7 repelling beads joined by 11 springs

Classical beads a to g move in three dimensions. Each of the springs ab, ad, ae, bc, bd, be, cd, ce, de, ef, eg has the energy r²/2, and each of the 21 pairs of beads adds 1/r³, r being their distance. Springs can cross. Enclose the lowest energy E₀.

Bounds are rounded outwards (lower ones down, upper ones up), the best c down, and energies in other dimensions up. Unless stated otherwise, gaps come from the printed bounds.

For any w > 0, 1/r³ ≥ m(w) − wr²/2 with m = (5/2)(w/3)^(3/5), and equality at w = 3/r⁵. Giving each pair a weight w leaves Σ m(w) plus a quadratic form in the positions, with the matrix Ω = L − L(w), where L is the springs' graph Laplacian and L(w) that of the weights. So Ω ⪰ 0 proves E₀ ≥ Σ m(w).

Equal weights. The degrees are 3, 4, 3, 4, 6, 1, 1, and det(λ − L) = λ(λ − 1)²(λ − 3)(λ − 5)²(λ − 7). Its lowest nonzero root, 1, must cover the eigenvalue 7w of L(w), so w = 0.1428 (rounded down) and E₀ ≥ 8.44.

Paths. There are 11, 10 pairs at graph distances D = 1, 2. Try w = c/D⁵. By Cauchy–Schwarz a pair's r² is at most D times the sum of r² along a shortest path, so it loads each spring there by c/D⁴, shared equally among such paths. The loads, divided by c, are
ef eg: 1 + 5/16 = 1.3125
ae ce: 1 + (7/3)/16 = 1.1458
be de: 1 + 2/16 = 1.125
ab ad bc cd: 1 + (1/3)/16 = 1.0208
bd: 1
Loads up to 1 keep Ω ⪰ 0, so c ≈ 0.7619. The unrounded c gives m ≈ 1.0985, 0.1373 and E₀ ≥ 13.45. Testing Ω directly allows c = 0.8421, for 14.28.

Free weights. E is convex in the Gram matrix of the beads, so its minimum in 6 dimensions is easy to find, and its unrounded distances give the best w, here rounded down.
pairs | D | r | w | m | r in 3D
ab ad bc cd | 1 | 1.249 | 0.986 | 1.2823 | 1.25
ae ce | 1 | 1.313 | 0.768 | 1.1038 | 1.31
bd | 1 | 1.235 | 1.04 | 1.3240 | 1.23
be de | 1 | 1.284 | 0.86 | 1.1813 | 1.29
ef eg | 1 | 1.366 | 0.63 | 0.9801 | 1.37
ac | 2 | 2.075 | 0.078 | 0.2798 | 2.07
af ag cf cg | 2 | 2.256 | 0.0513 | 0.2176 | 2.27
bf bg df dg | 2 | 2.368 | 0.0402 | 0.1880 | 2.13–2.63
fg | 2 | 2.002 | 0.0932 | 0.3114 | 1.94
Ω has the diagonal 0.079, 0.048, 0.079, 0.048, 1.484, 0.094, 0.094, and exact elimination finds only the positive pivots 0.08, 0.05, 0.003, 0.01, 0.005, 0.0003. So E₀ ≥ 15.197. Weights of 14 digits (<0.01 s) give 15.204, and with the best of 150 descents in 3D,
15.204 ≤ E₀ ≤ 15.232.

Relative to the upper bound, the gap is 45% with equal weights, 12% with paths, 6.3% with the best c and 0.18% with free weights. The relaxed optimum spans 4 dimensions (numerically), with Σx² = 4.99, 2.15, 2.00, 0.763 along its principal axes. The trial has Σx² = 5.21, 2.64, 2.15. Of the gap, from unrounded values, 0.8% is the quadratic form Ω, and the tangents lose 99.2%, led by the rows of bf (93.5%) and fg (3.4%). The best energies found in 1D (28.671) and in 2D (16.893) obey the same bound.